Lower bounds from smaller clusters, for charges (+2, −2, +1, −1, −1) of masses (2, 2, 1.5, 1, 1) in a plane

Five point charges move in a continuous plane, with H = Σ pᵢ²/2mᵢ + Σᵢ<ⱼ qᵢqⱼ/rᵢⱼ and ħ = 1. Particles 1 to 5 have charges +2, −2, +1, −1, −1 and masses 2, 2, 1.5, 1, 1. E is the bottom of the spectrum, at zero total momentum, with identical particles symmetric in space. Labels such as 12 name groups of particles. Bound E by splitting H.

Bounds are rounded outwards (lower ones down, upper ones up). Gaps, and percentages of them, come from the printed numbers.

If H is split into pieces, E is at least the sum of their ground energies. An attraction −g/r with kinetic energy νk²/2, where the momentum k is conjugate to the separation, has the ground energy −2g²/ν. An isolated pair has ν = 1/mᵢ + 1/mⱼ:
attracting pairs | g | ν | energy alone
12 | 4 | 1 | −32
14, 15 | 2 | 1.5 | −16/3
23 | 2 | 7/6 | −48/7
34, 35 | 1 | 5/3 | −1.2

Drop the repulsions (13, 24, 25, 45) and divide each particle's kinetic energy equally among its attractions. Rounded down, the pairs get ν₁₂ = 5/12; ν₁₄ = ν₁₅ = 2/3; ν₂₃ = 0.4722; ν₃₄ = ν₃₅ = 13/18, so E ≥ −2[16/(5/12) + 2 × 4/(2/3) + 4/0.4722 + 2 × 1/(13/18)] ≥ −123.29. Better, particle 1 gives all to 12; 2 gives all to 12; 3 gives all to 23; 4 gives 0.67 to 14 and 0.33 to 34; 5 gives 0.67 to 15 and 0.33 to 35. Then ν₁₂ = 1; ν₁₄ = ν₁₅ = 0.67; ν₂₃ = 2/3; ν₃₄ = ν₃₅ = 0.33, and E ≥ −2[16/1 + 2 × 4/0.67 + 4/(2/3) + 2 × 1/0.33] ≥ −80.01.

At zero total momentum p₁ can be eliminated, and any combination Σcₙpₙ with cⱼ − cᵢ = 1 (and c₁ = 0) is conjugate to the separation of i and j. A semidefinite program picks
k₁₂ = p₂ + 0.572p₃ + 0.434p₄ + 0.434p₅, ν₁₂ = 0.962
k₁₄ = 0.094p₂ + 0.213p₃ + p₄ + 0.156p₅, ν₁₄ = 1.032
k₁₅ = 0.094p₂ + 0.213p₃ + 0.156p₄ + p₅, ν₁₅ = 1.032
k₂₃ = −0.146p₂ + 0.854p₃ + 0.186p₄ + 0.186p₅, ν₂₃ = 0.824
k₃₄ = −0.024p₂ − 0.367p₃ + 0.633p₄ − 0.045p₅, ν₃₄ = 0.575
k₃₅ = −0.024p₂ − 0.367p₃ − 0.045p₄ + 0.633p₅, ν₃₅ = 0.575
To three decimals, Σνk² is 0.998p₂² + 1.164p₃² + 1.498p₄² + 1.498p₅² + 0.998p₂·p₃ + 0.998p₂·p₄ + 0.998p₂·p₅ + 0.999p₃·p₄ + 0.999p₃·p₅ + 0.998p₄·p₅, and twice the kinetic energy is p₂² + 1.167p₃² + 1.5p₄² + 1.5p₅² + p₂·p₃ + p₂·p₄ + p₂·p₅ + p₃·p₄ + p₃·p₅ + p₄·p₅. Unrounded, the latter minus the former is positive semidefinite. So E ≥ −2[16/0.962 + 2 × 4/1.032 + 4/0.824 + 2 × 1/0.575] ≥ −65.44.

A triple can also keep part of a repulsion. Each takes a positive part of the kinetic form, which fixes its three ν (rounded here, with their shares of the isolated values; the rest of each is spent in triples that lack that pair). Its energy is at least inf (hφ)/φ for its Hamiltonian h and any φ > 0 (Barta). Here log φ is a polynomial of 255 terms in compactified distances, and Bernstein expansions verify the infimum. With optimized shares:
124 (and likewise 125): potential −1.14/r₁₂ − 2/r₁₄ + 2/r₂₄, with ν₁₂ = 0.2845 (28%), ν₁₄ = 0.9342 (62%), ν₂₄ = 0.5494 (37%). Its pair 12 alone would have −9.136, and the triple is above −9.332.
123: potential −1.72/r₁₂ − 2/r₂₃ + 2/r₁₃, with ν₁₂ = 0.4308 (43%), ν₂₃ = 0.8242 (71%), ν₁₃ = 0.4525 (39%). Its pair 12 alone would have −13.73, and the triple is above −13.973.
345: potential −1/r₃₄ − 1/r₃₅ + 1/r₄₅, with ν₃₄ = 1.145 (69%), ν₃₅ = 1.145 (69%), ν₄₅ = 0.766 (38%). Its pair 34 alone would have −1.747, and the triple is above −2.007.
No attraction goes to 145, 234, 235, 134 or 135. So E ≥ −2 × 9.332 − 13.973 − 2.007 ≥ −34.65.

From above, 300 correlated Gaussians give E ≤ −33.37, in ball arithmetic. Relative to that energy:
pieces | E ≥ | gap | seconds
pairs, equal shares | −123.29 | 269% | –
pairs, tuned shares | −80.01 | 140% | –
pairs, mixed momenta | −65.44 | 96% | 0.02
triples | −34.65 | 3.8% | 120
Thus −34.65 ≤ E ≤ −33.37, from the row for triples. Triples close 96% of the gap that pairs leave.

The rest is uncertified. The triples' own trial energies add up to −34.32, so up to about 26% of their gap comes from bounding them, and the rest from the splitting. With the repulsions dropped, the best triples would give about −63.6. In the Gaussian state the repulsion is 2.14 (13), 3.48 (24, 25) and 0.743 (45), or 20% of the pairs' gap of 32.07. Each triple's mean in that state exceeds its bound. The last column is the loss, relative to |E|, of the best splitting without that triple and its copies.
triple | mean | excess, over all copies | loss without it
124 (×2) | −8.988 | 0.688 | 30%
123 | −13.662 | 0.311 | 22%
345 | −1.740 | 0.267 | 4.4%

The relaxations' optimal ⟨1/r⟩, beside the Gaussian state's:
pairs | coupling | pairs' optimum | triples' optimum | Gaussians
12 | −4 | 16.6 | 15 | 15.9
13 | +2 | dropped | 2.2 | 1.07
14, 15 | −2 | 7.75 | 2.1 | 0.909
23 | −2 | 9.71 | 3.0 | 1.15
24, 25 | +2 | dropped | 1.6 | 0.869
34, 35 | −1 | 6.96 | 2.5 | 1.73
45 | +1 | dropped | 1.1 | 0.743